Local energies of the spin-½ XXZ comb with a field along x

Each cell n ∈ ℤ has spins aₙ and bₙ of length ½ (ħ = 1), and

H = Σₙ [aˣₙaˣₙ₊₁ + aʸₙaʸₙ₊₁ + 3 (aᶻₙaᶻₙ₊₁ + aᶻₙbᶻₙ) + aˣₙbˣₙ + aʸₙbʸₙ − 0.5 (aˣₙ + bˣₙ)].

Bound the ground-state energy per cell, e, by Barta's inequality with Jastrow functions.

Bounds are rounded outwards (lower ones down, upper ones up), but a fraction's decimal after ≈ is rounded to the nearest. Gaps come from the printed bounds.

No pattern of turns by π about z, repeating every one or two cells, makes all off-diagonal elements negative. So replace each by minus its size, which gives an energy e′ ≤ e. The gaps below include e − e′. The ground state is then nonnegative, so for any ψ > 0, e′ is an average of the local energy Hψ/ψ per cell over configurations, and at least its minimum. A pattern lists the sites in the order a₁, b₁, a₂, … and repeats.

For ψ = 1 the local energy is 1 on ↑↑, −1 on ↑↓, 0 on ↑↑↑↓, −2 on ↑↑↓↑, −3 on ↑↓↓↑ and −7/3 on ↑↓↑↓↓↑, and a search of all patterns finds nothing lower than −3.

For ψ = Πₙ u^(2 bᶻₙaᶻₙ₊₁), lowering aᶻₙ and raising aᶻₙ₊₁ multiplies ψ by u^(−2bᶻₙ₋₁ + 2bᶻₙ); lowering aᶻₙ and raising bᶻₙ, by u^(−2bᶻₙ₋₁ + 2aᶻₙ₊₁); lowering aᶻₙ, by u^(−2bᶻₙ₋₁); lowering bᶻₙ, by u^(−2aᶻₙ₊₁) (with the values before the move).

pattern | local energy | at u = 5/3
↑↑ | 1.5 − 0.5u⁻¹ | 1.2000
↑↓ | −0.5(u + u²) | −2.2222
↑↑↑↓ | 0.5 − 0.25(u⁻¹ + u) | −0.0667
↑↑↓↑ | −1.5 − 0.25(u⁻¹ + u) | −2.0667
↑↓↓↑ | −1.5 − u⁻² − 0.5u⁻¹ | −2.1600
↑↑↓↑↑↓ | −1 − (1/6)(u⁻¹ + u²) − (1/3)u | −2.1185

Each piece of the local energy depends on at most four consecutive spins, so a configuration is a path through overlapping words, and the lowest is a cycle. The table shows a few, including the lowest from a search of them all, the pattern ↑↓, so e ≥ −20/9 ≈ −2.2222.

For ψ = Πₙ u^(2 aᶻₙbᶻₙ) v^(2 aᶻₙaᶻₙ₊₁) w^(2 bᶻₙaᶻₙ₊₁) t^(2 bᶻₙbᶻₙ₊₁), lowering aᶻₙ and raising aᶻₙ₊₁ multiplies ψ by u^(−2bᶻₙ + 2bᶻₙ₊₁) v^(−2aᶻₙ₋₁ + 2aᶻₙ₊₂) w^(−2bᶻₙ₋₁ + 2bᶻₙ); lowering aᶻₙ and raising bᶻₙ, by v^(−2aᶻₙ₋₁ − 2aᶻₙ₊₁) w^(−2bᶻₙ₋₁ + 2aᶻₙ₊₁) t^(2bᶻₙ₋₁ + 2bᶻₙ₊₁); lowering aᶻₙ, by u^(−2bᶻₙ) v^(−2aᶻₙ₋₁ − 2aᶻₙ₊₁) w^(−2bᶻₙ₋₁); lowering bᶻₙ, by u^(−2aᶻₙ) w^(−2aᶻₙ₊₁) t^(−2bᶻₙ₋₁ − 2bᶻₙ₊₁).

pattern | local energy | at u = 8/15, v = 3/4, w = 14/13, t = 11/13
↑↑ | 1.5 − 0.25(u⁻¹v⁻²w⁻¹ + u⁻¹w⁻¹t⁻²) | 0.1183
↑↓ | −0.5v⁻²w²t⁻² − 0.25(uv⁻²w + uwt⁻²) | −1.8957
↑↑↑↓ | 0.75 − 0.125(u⁻¹v⁻²w + u⁻¹w⁻¹t² + uv⁻²w⁻¹ + uwt²) − 0.25v⁻²t² | −0.3342
↑↑↓↑ | −0.75 − 0.125(u⁻¹wt⁻² + u⁻¹v²w⁻¹ + uw⁻¹t⁻² + uv²w) − 0.25v²t⁻² − 0.5v² | −1.8295
↑↑↓↓ | −0.5u⁻²v²w² − 0.25(u⁻¹wt² + u⁻¹v²w) | −1.7921
↑↓↓↑ | −1.5 − 0.5(v²w⁻²t² + u²v²w⁻²) − 0.25(uw⁻¹t² + uv²w⁻¹) | −1.9009
↑↑↓↑↓↑ | −5/6 − (1/12)(u⁻¹wt⁻² + u⁻¹v²w⁻¹ + uw⁻¹t⁻² + uwt⁻²) − (1/6)(t⁻² + w²t⁻² + uw) | −1.8729

With words of seven spins, the search finds no cycle below the pattern ↑↓↓↑, so e ≥ −1.9009.

A matrix-product state of bond dimension 32 gives e ≤ −1.6608. Each row below optimizes one factor for every product of z components of its type and of even degree. Distances count places in the order above. The factors printed above were simplified, so a row of the same type can do better. A gap is the distance to −1.6608 as a fraction of |e| ≈ 1.6608.

products | factors | e ≥ | gap | some lowest patterns | time
pairs, distance ≤ 1 | 2 | −2.174 | 31% | ↑↓, ↓↑, ↑↑↓↓ | 0.01 s
pairs, distance ≤ 2 | 4 | −1.890 | 14% | ↑↓, ↓↑, ↑↑↓↓ | 0.01 s
pairs, distance ≤ 3 | 6 | −1.845 | 11% | ↑↓↓↑, ↑↑↑↓↑↓↓↓↓↓ | 0.05 s
pairs, distance ≤ 4 | 8 | −1.835 | 10% | ↑↓↓↑, ↑↑↑↑↓↓↓↓, ↑↑↓↑↑↓↑↑↓↓↓↓ | 0.1 s
pairs, distance ≤ 5 | 10 | −1.820 | 9.6% | ↑↓↓↑, ↑↑↑↑↓↓↓↓, ↑↓↑↓↓↑↓↑ | 0.3 s
pairs, distance ≤ 6 | 12 | −1.808 | 8.9% | ↑↓↓↑, ↑↓↑↓↓↑, ↑↓↓↑↓↑ | 2 s
degree ≤ 4, distance ≤ 3 | 8 | −1.830 | 10% | ↑↓↓↑, ↑↑↓↑↓↓↑↓, ↑↑↑↓↑↓↓↓↓↑↓↑ | 0.08 s
degree ≤ 4, distance ≤ 4 | 16 | −1.791 | 7.8% | ↑↓↓↑, ↑↑↑↓↓↓↓↑↓↑, ↑↑↑↓↑↓↓↓↓↑↓↑ | 0.3 s

So local energies and that state give −1.791 ≤ e ≤ −1.6608. The lower bound comes from the optimized factors of the row “degree ≤ 4, distance ≤ 4”, by a separate certificate that is not printed. For comparison, locally translation-invariant density matrices on seven spins give e ≥ −1.6631 (0.3 s), a gap of 0.0023, which is 57 times narrower than the 0.1302 of local energies. Altogether, with those density matrices, −1.6631 ≤ e ≤ −1.6608.